Sums of squares for the gap of a qutrit chain with a matrix-product ground state

On an infinite chain with the states |0⟩, |1⟩, |2⟩, Ω has amplitudes ⋯A(s₁)A(s₂)⋯, where
A(0) = [[1,0,0], [0,1,0], [0,0,0]]
A(1) = [[0,1,0], [0,0,−1], [0,0,0]]
A(2) = [[0,0,0], [1,0,0], [0,1,0]]
In H = Σhᵢ, each h projects 3 adjacent sites on the kernel of their density matrix in Ω. Bound the bulk gap Δ.

All bounds are rounded outwards (lower ones down, upper ones up). The percentage width comes from the printed bounds.

The entries of A(s₁)A(s₂)A(s₃) give the 3-site states that occur in Ω:
(1,1): |000⟩ + |012⟩ + |102⟩ + |120⟩
(1,2): |001⟩ + |010⟩ + |100⟩ − |112⟩ + |121⟩
(1,3): −|011⟩ − |101⟩
(2,1): |002⟩ + |020⟩ − |122⟩ + |200⟩ + |212⟩
(2,2): |000⟩ − |012⟩ + |021⟩ − |120⟩ + |201⟩ + |210⟩
(2,3): −|001⟩ + |121⟩ − |211⟩
(3,1): |202⟩ + |220⟩
(3,2): |200⟩ − |212⟩ + |221⟩
(3,3): −|201⟩
They span 9 of 27 dimensions. Products of length 2 span all 3×3 matrices and 3 sites have exactly 9 zero-energy states. So on any longer stretch those differ only by their end indices, and Ω is the infinite chain's only one. The range of h, split into the parts P that it does not mix, is the orthogonal complement, spanned by these orthogonal vectors (squared norms in brackets):
P₁: φ₁ = |022⟩ (1); φ₂ = |110⟩ (1); φ₃ = |111⟩ (1); φ₄ = |222⟩ (1)
P₂: φ₅ = |012⟩ − |120⟩ (2); φ₆ = |021⟩ − |210⟩ (2); φ₇ = |012⟩ + |021⟩ − 2|102⟩ + |120⟩ + |210⟩ (8); φ₈ = 8|000⟩ − |012⟩ − 5|021⟩ − 6|102⟩ − |120⟩ − 5|210⟩ (152)
P₃: φ₉ = |010⟩ − |100⟩ (2); φ₁₀ = |001⟩ + |112⟩ − |211⟩ (3); φ₁₁ = |112⟩ + |121⟩ + |211⟩ (3); φ₁₂ = 2|001⟩ − 3|010⟩ − 3|100⟩ − 2|112⟩ + 2|121⟩ (30)
P₄: φ₁₃ = |002⟩ − |020⟩ (2); φ₁₄ = |122⟩ + |200⟩ − |221⟩ (3); φ₁₅ = |122⟩ + |212⟩ + |221⟩ (3); φ₁₆ = 3|002⟩ + 3|020⟩ + 2|122⟩ − 2|200⟩ − 2|212⟩ (30)
P₅: φ₁₇ = |011⟩ − |101⟩ (2)
P₆: φ₁₈ = |202⟩ − |220⟩ (2)

The transfer map E(X) = ΣA(s)XA(s)ᵀ is [[1,1,0], [1,1,1], [0,1,0]] on X₁₁,X₂₂,X₃₃, [[1,−1], [1,0]] on X₁₂,X₂₃ (likewise transposed) and 0 on X₁₃ (likewise transposed). From x²(x² − x + 1)²(x³ − 2x² − x + 1) = 0 its top eigenvalue is λ = 2.247, with left eigenvector L = diag(1, 1.247, 0.5550) and right R = diag(1, 1.247, 0.5550). The next in modulus is 1.00e^(±0.33πi), so the correlation length is 1.24.

Upper bound. Superpose, with phases zˣ = e^(ikx), the states in which site x has B in place of A, where B(0) = e₁₂, B(1) = 0, B(2) = 2e₂₂ in matrix units eᵢⱼ. A term of H feels only the copies with B under it, and each φ with N ≠ 0 contributes (from unrounded λ, L and R, here and below):
φ | N = ⟨φ|BAA + zABA + z²AAB⟩ | tr(N†LNR)/‖φ‖²
φ₁ | 2ze₂₁ | 4.9879
φ₄ | 2ze₃₁ | 2.2198
φ₅ | (−1−2z+z²)e₁₂ | 3.7409 − 1.2470 cos 2k
φ₆ | e₁₂ − 2ze₂₃ | 2.0075
φ₇ | (2z−z²)e₁₂ − 2ze₂₃ | 1.1254 − 0.62349 cos k
φ₈ | (4+6z−7z²)e₁₂ + 10ze₂₃ | 1.2839 − 0.29534 cos k − 0.45941 cos 2k
φ₁₀ | (−1−z)e₁₃ | 0.36997 + 0.36997 cos k
φ₁₁ | −2ze₁₃ | 0.73994
φ₁₂ | (−2−6z)e₁₃ | 0.73994 + 0.44397 cos k
φ₁₃ | ze₁₁ + (−2z+z²)e₂₂ | 4.3874 − 3.1099 cos k
φ₁₄ | 2ze₁₁ + (z−z²)e₂₂ + 2ze₃₃ | 2.7806 − 1.0366 cos k
φ₁₅ | 2ze₁₁ − 2ze₃₃ | 1.7440
φ₁₆ | (6+7z)e₁₁ + (4z−z²)e₂₂ | 3.7145 + 2.3853 cos k
φ₁₈ | ze₂₁ + (−2z+z²)e₃₂ | 2.3535 − 1.3840 cos k
The sum 32.195 − 3.2501 cos k − 1.7064 cos 2k, over λ³tr(LR) = 32.479, is the energy per site: 0.9675 at k = π/3. Copies 0,1,2,3 sites apart overlap by 1.16, 0.301, −0.134, −0.119, and the Fourier sum of all overlaps is the squared norm per site, 1.900. So Δ ≤ 0.510. The single mode Σₓe^(ikx)(Oₓ − ⟨O⟩)Ω with O = |1⟩⟨0| and k = π/3 gives 1.18. Optimizing B on 1, 2, 3, 4 sites (18, 54, 162, 486 parameters, 2 s) gives Δ ≤ 0.495, 0.487, 0.481, 0.481 at k = 7π/24.

A short certificate, checked exactly, is M = 0.28{h₁,h₂} + 0.45{h₂,h₃} + 0.27{h₃,h₄} + 0.5{h₁,h₃} + 0.5{h₂,h₄} + {h₁,h₄} + ΣᵢΣ_P aᵢ(P) Pᵢ ≥ 0, where h = ΣP:
P | a₁, a₂, a₃, a₄ | 1 − Σa
P₁ | 0.13, 0.25, 0.25, 0.12 | 0.25
P₂ | 0.16, 0.22, 0.22, 0.15 | 0.25
P₃ | 0.1, 0.26, 0.27, 0.12 | 0.25
P₄ | 0.11, 0.3, 0.26, 0.08 | 0.25
P₅ | 0, 0.1, 0.4, 0.25 | 0.25
P₆ | 0.3, 0.4, 0.05, 0 | 0.25
The anticommutators have total weight 1 at each distance up to 3, as in H², and farther terms commute and have products ≥ 0. So the translates of M add up to at most H² − 0.25H, and Δ ≥ 0.25.

Lower bounds. Let εₘ be the least nonzero level of m consecutive terms with open ends. Terms more than 2 apart commute, so their products are ≥ 0, and ‖h‖ ≤ 1. Squaring the block and adding its translates, as Knabe did, then gives Δ ≥ (mεₘ − 2²)/(m − 2), which no length below makes positive. More flexibly, a semidefinite program makes Σᵢⱼhᵢhⱼ/(m − |i − j|) − γΣhᵢ/m + Y⊗1 − 1⊗Y ≥ 0 on the block, where Y acts on the excited states of m − 1 terms, within each class of strings that they connect. Over all translates Y cancels and only distant products are missing, so H² ≥ γH and Δ ≥ γ.
m | largest matrix | εₘ ≥ | unknowns in Y | γ | seconds
3 | 51 | 0.4329 | 452 | 0.307 | 0.3
4 | 141 | 0.4451 | 4202 | 0.450 | 20
5 | 393 | 0.4582 | – | not run | 0.3

What mattered at m = 3. Each version of that inequality is limited by a worst block state (uncertified), whose products at distance 0, 1, … add up to about the best γ, in units of its energy. With Y = 0 it has 27.5, 45.0, 27.5% of its energy on successive terms (averaged over degenerate states), whereas Y forces equal shares.
version | % of its energy in the leading parts of h | products by distance | γ
Y = 0 | P₁: 37, P₂: 22, P₃: 14, P₄: 14, the rest: 13 | 1.000, −0.661, −0.357 | none
full | P₂: 26, P₃: 24, P₄: 24, P₁: 19, the rest: 7 | 1.000, −0.354, −0.339 | 0.307
The best trial state puts 21, 29, 22, 22, 3, 3% of its energy in P₁, P₂, P₃, P₄, P₅, P₆ (averaged over 2 degenerate ones).

So 0.450 ≤ Δ ≤ 0.481, a width of 6.4% of the upper bound. A ring of 9 sites has gap 0.505 (uncertified), but these bounds are for the infinite chain.